Temple and Lehmann bounds for a charge screened by an exponential cloud in the s wave

In the continuum in three dimensions, H = −½∇² + V(r) in atomic units, with V(r) = −(1/r + 0.02)e^(−0.04r). Bound the lowest level E with ℓ = 0, using N-term polynomials in r times r e^(−r) or in r² times r e^(−0.3r²) as reduced radial functions. Errors are relative to the binding energy.

Bounds are rounded outwards (lower ones down, upper ones up). Errors and the gap come from the printed numbers; errors marked "under" are worst cases, rounded up.

Temple's bound, E ≥ ⟨H⟩ − σ²/(ρ − ⟨H⟩) with σ² = ⟨H²⟩ − ⟨H⟩², follows from (H − E)(H − ρ) ≥ 0. It needs a ρ above ⟨H⟩ and no higher than the rest of this sector's spectrum. Interval arithmetic shows V ≥ −1/r. That Coulomb potential, a constant plus ½[−b/r] with b = 2, adds ½[−b²/(2n + 2)²] to that constant for n nodes. It therefore has its second level at ½[−(2/4)²] ≈ −0.1250, so take ρ = −0.125. For reference, node counting gives −0.480015229 < E < −0.480015228. The tables give the N-term Ritz upper bound, that state's variance and Temple bound, and Lehmann's lower bound. Brackets give errors from the middle of the node count's interval.

For u = r e^(−r), Hu/u = 1/r − 0.5 − e^(−0.04r)/r − 0.02e^(−0.04r). ⟨1/r⟩ = 1, ⟨e^(−0.04r)/r⟩ = 2500/2601 ≈ 0.9611687812 and ⟨e^(−0.04r)⟩ = 125000/132651 ≈ 0.9423223345, so ⟨H⟩ ≈ −0.4800152279. The square is 1/r² − 1/r + 0.25 − 2e^(−0.04r)/r² + 0.96e^(−0.04r)/r + 0.02e^(−0.04r) + e^(−0.08r)/r² + 0.04e^(−0.08r)/r + 0.0004e^(−0.08r), so ⟨H²⟩ ≈ 2.00000000 − 1.00000000 + 0.25000000 − 3.92156863 + 0.92272203 + 0.01884645 + 1.92307692 + 0.03698225 + 0.00035560 ≈ 0.2304146 and σ² ≈ 3.2587×10⁻¹⁰, from unrounded values. Temple subtracts (3.2587×10⁻¹⁰)/0.35502 ≈ 9.179×10⁻¹⁰.
With u normalized and ru added, the matrices of 1, H and H² are S ≈ [[1, 1.5], [1.5, 3]], H ≈ [[−0.480015, −0.720038], [−0.720038, −0.940112]] and G ≈ [[0.230415, 0.345629], [0.345629, 1.21126]]. From the unrounded entries, Ritz's equation is λ² + 0.29339277258λ − 0.089581620737 ≈ 0. Lehmann's bound, the best Temple bound in the span, is the root below ρ of det(G − ρH − λ(H − ρS)), here λ² − 2.5591554218λ − 1.4588481953 ≈ 0.
N | Ritz | its σ² | its Temple bound | Lehmann
1 | −0.4800152279 (under 3×10⁻⁷%) | 3.26×10⁻¹⁰ | −0.4800152289 (under 2×10⁻⁷%) | −0.4800152289 (under 2×10⁻⁷%)
2 | −0.48001522837 (under 2×10⁻⁷%) | 7.61×10⁻¹⁰ | −0.4800152306 (under 6×10⁻⁷%) | −0.4800152289 (under 2×10⁻⁷%)
3 | −0.48001522868 (under 2×10⁻⁷%) | 9.29×10⁻¹¹ | −0.4800152290 (under 3×10⁻⁷%) | −0.4800152288 (under 2×10⁻⁷%)
At N = 3, the Ritz state's innermost 1% of probability carries 79% of σ², and its outermost 1% carries 3%.

For u = r e^(−0.3r²), Hu/u = 0.9 − 0.18r² − e^(−0.04r)/r − 0.02e^(−0.04r). ⟨r²⟩ = 5/2 = 2.5, ⟨e^(−0.04r)/r⟩ ≈ 0.835178 and ⟨e^(−0.04r)⟩ ≈ 0.943680, so ⟨H⟩ ≈ −0.404052. The square is 0.81 − 0.324r² + 0.0324r⁴ − 1.8e^(−0.04r)/r − 0.036e^(−0.04r) + 0.36r e^(−0.04r) + 0.0072r²e^(−0.04r) + e^(−0.08r)/r² + 0.04e^(−0.08r)/r + 0.0004e^(−0.08r), so ⟨H²⟩ ≈ 0.810000 − 0.810000 + 0.337500 − 1.503320 − 0.033972 + 0.489783 + 0.016660 + 1.133157 + 0.031940 + 0.000356 ≈ 0.47210 and σ² ≈ 0.30884. Temple subtracts 0.30884/0.27905 ≈ 1.107.
Adding r²u gives S ≈ [[1, 2.5], [2.5, 10.4167]], H ≈ [[−0.404052, −1.03178], [−1.03178, −1.21024]] and G ≈ [[0.472102, 0.676518], [0.676518, 3.04968]]. From the unrounded entries, Ritz's equation is λ² + 0.0624466λ − 0.138139 ≈ 0. Lehmann's is λ² + 0.0324050λ − 1.69826 ≈ 0.
N | Ritz | its σ² | its Temple bound | Lehmann
1 | −0.404 (16%) | 0.309 | −1.52 (217%) | −1.52 (217%)
2 | −0.404 (16%) | 0.302 | −1.49 (210%) | −1.320 (175%)
3 | −0.4482 (6.6%) | 0.283 | −1.324 (176%) | −1.011 (111%)
4 | −0.4497 (6.3%) | 0.2935 | −1.354 (182%) | −0.966 (101%)
6 | −0.46188 (3.8%) | 0.2904 | −1.324 (176%) | −0.840 (75%)
8 | −0.467 (2.7%) | 0.2848 | −1.300 (171%) | −0.770 (60%)
At N = 8 (1.3 s), the Ritz state's innermost 1% of probability carries 82% of σ², and its outermost 1% carries 1%.

With ρ = −0.125, the tables give at best −0.4800152288 ≤ E ≤ −0.48001522868, a gap of 2.5×10⁻⁸%.